Sums of squares for a spin-½ chain of period two with XIZ, YZY and XZ terms

Each cell n ∈ ℤ has two spins ½, with Pauli matrices (Xₙ, Yₙ, Zₙ) and (X′ₙ, Y′ₙ, Z′ₙ), and

H = Σₙ [XₙZₙ₊₁ − 2 YₙZ′ₙYₙ₊₁ − XₙZ′ₙ].

Bound the ground-state energy per cell, e, by writing H as a constant plus squares.

Bounds are rounded outwards (lower ones down, upper ones up). Gaps come from the printed numbers.

Term by term, e ≥ −4. Anticommuting terms do better: (X₁Z₂ − 2Y₂Z′₂Y₃ − X₂Z′₂)² = 6, so e ≥ −√6 ≥ −2.450.

A square A†A has a nonnegative mean, and a Pauli string's lies in [−1, 1]. Write ≃ for equality once summed over translates.
A = 5 − 2X₂Z′₂ + 2X₁Z₂ − 4Y₂Z′₂Y₃ has A†A = 49 − 20X₂Z′₂ + 20X₁Z₂ − 40Y₂Z′₂Y₃ ≃ 49 − 20X₁Z′₁ + 20X₁Z₂ − 40Y₁Z′₁Y₂.
The summand of H is then ≃ 0.05 A†A − 2.45, so e ≥ −2.45. That does no better than the anticommuting sets.

Matrix-product states of bond dimension χ give e ≤ −2.239 (χ = 2), −2.277 (χ = 4) and −2.281 (χ = 8 to 32). The best product state found has −2.133, which puts the correlation energy at about 0.148. Gaps to −2.281 below are fractions of that.

A semidefinite program finds the best squares built from all strings, of limited length, in a window of sites (ordered 1, 1′, 2, …), with leftover terms of H bounded by their size:

most factors | most sites spanned | window | strings | e ≥ | gap | time
1 | 1 | 4 | 13 | −4 | 12× | 0.02 s
1 | 1 | 12 | 37 | −4 | 12× | 0.01 s
2 | 2 | 4 | 40 | −3.135 | 577% | 0.03 s
2 | 2 | 10 | 112 | −3.00001 | 486% | 0.03 s
2 | 3 | 6 | 100 | −2.450 | 114% | 0.04 s
3 | 3 | 4 | 112 | −3.103 | 555% | 0.04 s
3 | 3 | 6 | 208 | −2.450 | 114% | 0.08 s
2 | 3 | 10 | 184 | −2.429 | 100% | 0.08 s
3 | 3 | 8 | 304 | −2.392 | 75% | 0.1 s
3 | 3 | 12 | 496 | −2.381 | 68% | 0.3 s
3 | 4 | 6 | 397 | −2.449 | 114% | 0.2 s
4 | 4 | 6 | 640 | −2.449 | 114% | 0.3 s
4 | 4 | 8 | 1024 | −2.387 | 72% | 0.5 s

So −2.381 ≤ e ≤ −2.281. The lower bound comes from the row (3, 3, 12), by a separate certificate that is not printed. The row (3, 3, 12) falls from −2.381 to −2.396 when the squares may not use YₙZ′ₙ anywhere, −2.394 without Yₙ, −2.393 without Xₙ, −2.392 without Zₙ, −2.391 without YₙZ′ₙXₙ₊₁, −2.391 without ZₙZ′ₙ, −2.387 without YₙZ′ₙZₙ₊₁ and −2.387 without Z′ₙ. Other strings, which it uses no more than these, were not tested.

uncertified mean | best row's optimum | trial state
XₙZₙ₊₁ | −0.422 | −0.321
YₙZ′ₙYₙ₊₁ | 0.816 | 0.814
XₙZ′ₙ | 0.326 | 0.331